Entropy of a four-state model with anisotropic exclusions on the square lattice

Each site of the infinite square lattice is in one of the states a, b, c, d. Neighbours along x may not form the pairs bd or cc, and neighbours along y may not form the pairs ac, ad, bd or cc, in either order. All allowed configurations have weight 1. Bound κ = lim Z^(1/N), where Z sums these weights on a rectangle of N sites with free boundaries. The entropy per site is ln κ.

Bounds are rounded outwards (lower ones down, upper ones up). Gaps and percentages come from the printed numbers.

Let λₙ and μₙ be the growth factors of Z per row on an open strip and on a cylinder, with rows of n sites along x. Building Z column by column instead uses a matrix S that is symmetric, because the weights are mirror symmetric. Rayleigh's principle for S, with half of a strip as trial vector, gives κ^(n−m) ≥ λₙ/λₘ for odd m < n, and tr Sⁿ gives κⁿ ≤ μₙ for even n (Calkin–Wilf).

Each growth factor is the top eigenvalue of a transfer matrix T. Rows equivalent under spatial symmetry form one class. Entry (i, j) sums the weights of all rows of class j that can follow one of class i. Rows that are forbidden, or that nothing can follow, are left out.

Strip of 1, on a, b, c, d: T = [1 1 0 0; 1 1 1 0; 0 1 0 1; 0 0 1 1] has the characteristic factor x⁴ − 3x³ + 4x − 1, so λ₁ ≈ 2.3557.
Strip of 2, on aa, ab, ac, ad, bb, bc, cd, dd: T = [1 2 0 0 1 0 0 0; 1 2 1 0 1 1 0 0; 0 1 0 1 1 0 0 0; 0 0 1 1 0 1 0 0; 1 2 2 0 1 2 0 0; 0 1 0 1 1 1 1 0; 0 0 0 0 0 1 1 1; 0 0 0 0 0 0 2 1] maps (144, 185, 90, 51, 226, 120, 33, 16) to (740, 950, 462, 261, 1160, 615, 169, 82), so 261/51 ≤ λ₂ ≤ 740/144. Numerically, λ₂ ≈ 5.1326. Closing it changes nothing, so μ₂ = λ₂.
Cylinder of 3, on aaa, aab, aac, aad, abb, abc, acd, add, bbb, bbc, cdd, ddd: T = [1 3 0 0 3 0 0 0 1 0 0 0; 1 3 1 0 3 2 0 0 1 1 0 0; 0 1 0 1 2 0 0 0 1 0 0 0; 0 0 1 1 0 2 0 0 0 1 0 0; 1 3 2 0 3 4 0 0 1 2 0 0; 0 1 0 1 2 1 1 0 1 1 0 0; 0 0 0 0 0 1 1 1 0 1 0 0; 0 0 0 0 0 0 2 1 0 0 0 0; 1 3 3 0 3 6 0 0 1 3 0 0; 0 1 0 1 2 2 2 0 1 2 0 0; 0 0 0 0 0 0 0 0 0 0 2 1; 0 0 0 0 0 0 0 0 0 0 3 1] has the characteristic factor x⁶ − 13x⁵ + 6x⁴ + 190x³ − 296x² − 128x + 128, so μ₃ ≈ 11.156.

Each eigenvalue lies between a Rayleigh quotient and the largest ratio (Tv)ᵢ/vᵢ of a positive vector (Collatz–Wielandt), and what follows uses those enclosures unrounded, or the exact values. The table takes the best m, and gives the least gap so far in ln κ over the entropy, Δ ≈ 0.805 per site. The time at n = 5 includes finding μ₅.
n | m | κ ≥ | κ ≤ | gap/Δ | time
2 | 1 | 2.1788 | 2.2656 | 4.9% | <0.01 s
3 | 1 | 2.2069 | – | 3.3% | <0.01 s
4 | 3 | 2.23544 | 2.23609 | 0.036% | <0.01 s
5 | 3 | 2.23565 | – | 0.024% | 0.02 s
6 | 5 | 2.2358588 | 2.2358667 | 0.00044% | 0.07 s
7 | 5 | 2.2358606 | – | 0.00034% | 0.09 s
8 | 7 | 2.23586258 | 2.23586273 | 8.3×10⁻⁶% | 2 s
9 | 7 | 2.23586260 | – | 7.2×10⁻⁶% | 2 s

Parity matters here: μ₃^(1/3) = 2.2345 is below κ. In ln κ, the row n = 4 lies 0.023% of Δ below the best lower bound and 0.013% above the best upper one, whereas the naive λ₄^(1/4) = 2.250 lies 0.78% above the upper. Strips and cylinders with rows along y give 2.2337 ≤ κ ≤ 2.2382 up to n = 6.

Altogether 2.23586260 ≤ κ ≤ 2.23586273, so 0.804627104 ≤ ln κ ≤ 0.804627163. Averaging each interaction independently, like Pauling, gives κ ≈ 4 × 13/16 × 9/16 = 1.8281, whose logarithm lies 25% of Δ below the lower bound.